Ising model on the oblique lattice, with J₁, J₂, J₃, J₅′, J₆ and h

The infinite oblique lattice consists of the integer points (x, y), with metric R² = 3x² + 2xy + 4y². Each site has a spin σ = ±1, and H = Σ J σᵢσⱼ − Σ h σᵢ, counting each pair once, with couplings labelled by symmetry class.

class | R² | example | pairs per site
1 | 3 | (0,0) to (1,0) | 1
2 | 4 | (0,0) to (0,1) | 1
3 | 5 | (1,0) to (0,1) | 1
5′ | 12 | (0,0) to (2,0), a site at its midpoint | 1
6 | 15 | (1,0) to (0,2) | 1

Bound the ground-state energy per site, E₀, for (J₁, J₂, J₃, J₅′, J₆, h) = (4, 1, −2, 3, 3, 1), (−5, 3, 1, 4, −2, 6), (5, −3, 2, 5, 4, 2), (3, 1, 2, 1, 1, 11), (6, 4, 3, 2, 2, 20) and (−6, −3, 3, −6, 5, 3).

With spatial averages M = ⟨σ⟩ and C = ⟨σᵢσⱼ⟩, the energy per site is E = J₁C₁ + J₂C₂ + J₃C₃ + J₅′C₅′ + J₆C₆ − hM. An inequality that holds in every state of a small cluster can be averaged over all the cluster's symmetry images. That makes it a linear constraint on these moments in any configuration, periodic or not. Below, a, b, c, … are the values on a cluster's sites, in order, and brackets give the classes of their pairs. Each step adds a constraint that the last optimum violates, and minimizes E again. The steps were picked from a wider search, with the final certificate known.

For (4, 1, −2, 3, 3, 1), E = −M + 4C₁ + C₂ − 2C₃ + 3C₅′ + 3C₆. Term by term, E ≥ −14 at the moments (M, C₁, C₂, C₃, C₅′, C₆) = (1, −1, −1, 1, −1, −1).
On the pair a (1,0), b (0,2) [in class 6], L₁ = ⟨(1−a)(1−b)⟩ = 1 − 2M + C₆ ≥ 0. It was −2 at the last optimum; now linear programming gives E ≥ −13 at (0, −1, −1, 1, −1, −1).
On the straight row a (0,0), b (1,0), c (2,0) [ab, bc in class 1; ac in 5′], ⟨(a+b+c)²⟩ = 3 + 4C₁ + 2C₅′ ≥ 1, as the sum is odd, so L₂ = 1 + 2C₁ + C₅′ ≥ 0. It was −2; now E ≥ −9 at (0, 0, −1, 1, −1, −1).
On (0,0), (1,0), (0,1) [ab in 1; ac in 2; bc in 3], (a−b+c)² ≥ 1 gives L₃ = 1 − C₁ + C₂ − C₃ ≥ 0. It was −1; now E ≥ −8 at (0, 0, 0, 1, −1, −1).
On (1,0), (0,1), (0,2) [bc in 2; ab in 3; ac in 6], (a−b+c)² ≥ 1 gives L₄ = 1 − C₂ − C₃ + C₆ ≥ 0. It was −1; now E ≥ −15/2 at (0, 0, −1/2, 1/2, −1, −1).
The certificate is E + 15/2 = (1/2)L₁ + (11/4)L₂ + (3/2)L₃ + (1/2)L₄ + (1/4)(1 + C₅′) + 2(1 + C₆), in which no term is negative. From above, a search of periodic cells suggests σ = −1 only where 2x − y ≡ 0, 1, 3, 6 mod 8 (8-site cell). Per cell 4 of 8, 6 of 8, 2 of 8, 8 of 8 and 8 of 8 pairs are antiparallel, which matches the optimum, so E₀ = −15/2.
Relative to the ordering energy (a uniformly random configuration’s energy minus this one’s), 15/2, the gap went 87%, 73%, 20%, 6.7%, 0, and dropping one constraint reopens it to 13% (L₁), 73% (L₂), 20% (L₃) or 6.7% (L₄). For general couplings the multipliers are h/2 on L₁, (2J₁ + J₂ − J₃)/4 on L₂, (J₂ − J₃)/2 on L₃, (−J₂ − J₃)/2 on L₄, (J₃ + 4J₅′ − 2J₁ − J₂)/4 on (1 + C₅′) and (J₂ + J₃ + 2J₆ − h)/2 on (1 + C₆). Varying h alone, the proof holds for 0 ≤ h ≤ 5.

For (−5, 3, 1, 4, −2, 6), E = −6M − 5C₁ + 3C₂ + C₃ + 4C₅′ − 2C₆. With L₁ to L₄, E ≥ −21 at (1, 1, −1, −1, −1, 1).
On (0,0), (2,0) [in class 5′], L₅ = ⟨(1−a)(1−b)⟩ = 1 − 2M + C₅′ ≥ 0. It was −2; now E ≥ −15 at (0, 1, −1, −1, −1, 1).
On the sites of L₂, (a−b+c)² ≥ 1 gives L₆ = 1 − 2C₁ + C₅′ ≥ 0. It was −2; now E ≥ −13 at (1, 1, −1, −1, 1, 1).
On (0,0), (0,1) [in class 2], L₇ = ⟨(1−a)(1−b)⟩ = 1 − 2M + C₂ ≥ 0. It was −2; now E ≥ −10 at (0, 0, −1, −1, −1, 1).
On the sites of L₃, (a+b+c)² ≥ 1 gives L₈ = 1 + C₁ + C₂ + C₃ ≥ 0. It was −1; now E ≥ −9 at (1/3, 1/3, −1/3, −1, −1/3, 1).
The certificate is E + 9 = L₅ + 3L₆ + 2L₇ + L₈ + 2(1 − C₆). Take σ = −1 only where 2x + y ≡ 0, 2 mod 5 (5-site cell). Per cell 2 of 5, 4 of 5, 4 of 5, 4 of 5 and 0 of 5 pairs are antiparallel, and the moments are (1/5, 1/5, −3/5, −3/5, −3/5, 1), so E₀ = −9.
Relative to the ordering energy, 9, the gap went 133%, 67%, 44%, 11%, 0, and dropping one constraint reopens it to 11% (L₅), 67% (L₆), 44% (L₇) or 11% (L₈). The simpler choice of σ = −1 only where y ≡ 0 mod 2 (2-site cell) has moments (0, 1, −1, −1, 1, 1), so the certificate's nonzero term is L₅ = 2, and it lies 2 above the lower bound.

For (5, −3, 2, 5, 4, 2), E = −2M + 5C₁ − 3C₂ + 2C₃ + 5C₅′ + 4C₆. With L₁ to L₈, E ≥ −14 at (0, 0, 1, −1, −1, −1).
On the sites of L₃, (b+c−a)² ≥ 1 gives L₉ = 1 − C₁ − C₂ + C₃ ≥ 0. It was −1; now E ≥ −23/2 at (0, 0, 1/2, −1/2, −1, −1).
The certificate is E + 23/2 = L₁ + (15/4)L₂ + (1/2)L₄ + (5/2)L₉ + (5/4)(1 + C₅′) + (5/2)(1 + C₆). Take σ = −1 only where 2x − y ≡ 0, 1, 2, 3 mod 8 (8-site cell). Per cell 4 of 8, 2 of 8, 6 of 8, 8 of 8 and 8 of 8 pairs are antiparallel, which matches the optimum, so E₀ = −23/2.
Relative to the ordering energy, 23/2, the gap went 22%, 0, and dropping one constraint reopens it to 65% (L₂), 4.3% (L₄) or 22% (L₉). Dropping just L₁ costs nothing. As M = −(1/2)L₁ + (1/2)(1 + C₆), any configuration within ε of E₀ has −(1/2)ε ≤ M ≤ (1/5)ε.

For (3, 1, 2, 1, 1, 11), E = −11M + 3C₁ + C₂ + 2C₃ + C₅′ + C₆. With L₁ to L₉, E ≥ −13 at (1, −1, 1, −1, 1, 1).
On (0,0), (1,0) [in class 1], L₁₀ = ⟨(1−a)(1−b)⟩ = 1 − 2M + C₁ ≥ 0. It was −2; now E ≥ −15/2 at (1/2, 0, 0, −1, 0, 0).
On (1,0), (0,1) [in class 3], L₁₁ = ⟨(1−a)(1−b)⟩ = 1 − 2M + C₃ ≥ 0. It was −1; now E ≥ −19/3 at (1/3, −1/3, −1/3, −1/3, −1/3, −1/3).
On the parallelogram a (1,−1), b (0,0), c (1,0), d (0,1) [bc in 1; ac, bd in 2; ab, cd in 3; ad in 6], ⟨(a+b+c+d−1)²⟩ = 5 − 8M + 2C₁ + 4C₂ + 4C₃ + 2C₆ ≥ 1, so L₁₂ = 2 − 4M + C₁ + 2C₂ + 2C₃ + C₆ ≥ 0. It was −4/3; now E ≥ −17/3 at (1/3, −1/3, 1/3, −1/3, −1/3, −1/3).
The certificate is E + 17/3 = (1/2)L₁ + (1/6)L₂ + (5/6)L₅ + (13/6)L₁₀ + L₁₁ + (1/2)L₁₂. Take σ = −1 only where 2x − y ≡ 0, 1 mod 6 (6-site cell). Per cell 4 of 6, 2 of 6, 4 of 6, 4 of 6 and 4 of 6 pairs are antiparallel, which matches the optimum, so E₀ = −17/3.
Relative to the ordering energy, 17/3, the gap went 129%, 32%, 12%, 0, and dropping one constraint reopens it to 3.9% (L₁), 5.9% (L₂), 15% (L₅), 59% (L₁₀), 5.9% (L₁₁) or 12% (L₁₂). For general couplings the multipliers are (2J₆ − J₂)/2 on L₁, (2J₁ − 2J₂ + 2J₃ + 2J₅′ + 2J₆ − h)/6 on L₂, (2J₂ + 4J₅′ + h − 2J₁ − 2J₃ − 2J₆)/6 on L₅, (2J₁ + J₂ − 4J₃ − 4J₅′ − 4J₆ + 2h)/6 on L₁₀, J₃ − J₂ on L₁₁ and J₂/2 on L₁₂. Varying h alone, the proof holds for 6 ≤ h ≤ 12. Below 6 the structure is beaten by σ = −1 only where x ≡ 0 mod 2 (2-site cell), with moments (0, −1, 1, −1, 1, −1). Above 12 it is beaten by σ = −1 only where x − y ≡ 0 mod 4 (4-site cell), with moments (1/2, 0, 0, 0, 0, 0).

For (6, 4, 3, 2, 2, 20), E = −20M + 6C₁ + 4C₂ + 3C₃ + 2C₅′ + 2C₆. With L₁ to L₁₂, E ≥ −31/3 at (1/3, −1/3, −1/3, 1/3, −1/3, −1/3).
The certificate is E + 31/3 = (1/2)L₁ + (1/3)L₂ + (5/3)L₅ + L₇ + (23/6)L₁₀ + (3/2)L₁₂. Take σ = −1 only where 2x + 3y ≡ 0, 1 mod 6 (6-site cell). Per cell 4 of 6, 4 of 6, 2 of 6, 4 of 6 and 4 of 6 pairs are antiparallel, which matches the optimum, so E₀ = −31/3.
Relative to the ordering energy, 31/3, dropping one constraint reopens the gap to 2.2% (L₁), 6.5% (L₂), 16% (L₅), 3.2% (L₇), 45% (L₁₀) or 19% (L₁₂). The simpler choice of σ = −1 only where x − y ≡ 0 mod 4 (4-site cell) has moments (1/2, 0, 0, 0, 0, 0), so the certificate's nonzero term is L₂ = 1, and it lies (1/3)·1 = 1/3 above the lower bound.

For (−6, −3, 3, −6, 5, 3), E = −3M − 6C₁ − 3C₂ + 3C₃ − 6C₅′ + 5C₆. With L₁ to L₁₂, E ≥ −17 at (0, 1, 0, 0, 1, −1).
The certificate is E + 17 = (3/2)L₁ + 3L₉ + 3(1 − C₁) + 6(1 − C₅′) + (7/2)(1 + C₆). Take σ = −1 only where y ≡ 0, 1 mod 4 (4-site cell). Per cell 0 of 4, 2 of 4, 2 of 4, 0 of 4 and 4 of 4 pairs are antiparallel, which matches the optimum, so E₀ = −17.
Relative to the ordering energy, 17, dropping one constraint reopens the gap to 8.8% (L₁) or 35% (L₉). For general couplings the multipliers are h/2 on L₁, (−J₂ − J₃)/2 on L₄, (J₃ − J₂)/2 on L₉, (J₂ − 2J₁ − J₃)/2 on (1 − C₁), −J₅′ on (1 − C₅′) and (J₂ + J₃ + 2J₆ − h)/2 on (1 + C₆). Varying J₆ alone, the proof holds for J₆ ≥ 3/2. Below 3/2 the structure is beaten by σ = +1 everywhere, with moments (1, 1, 1, 1, 1, 1).

The searches whose results were kept took 0.2 s.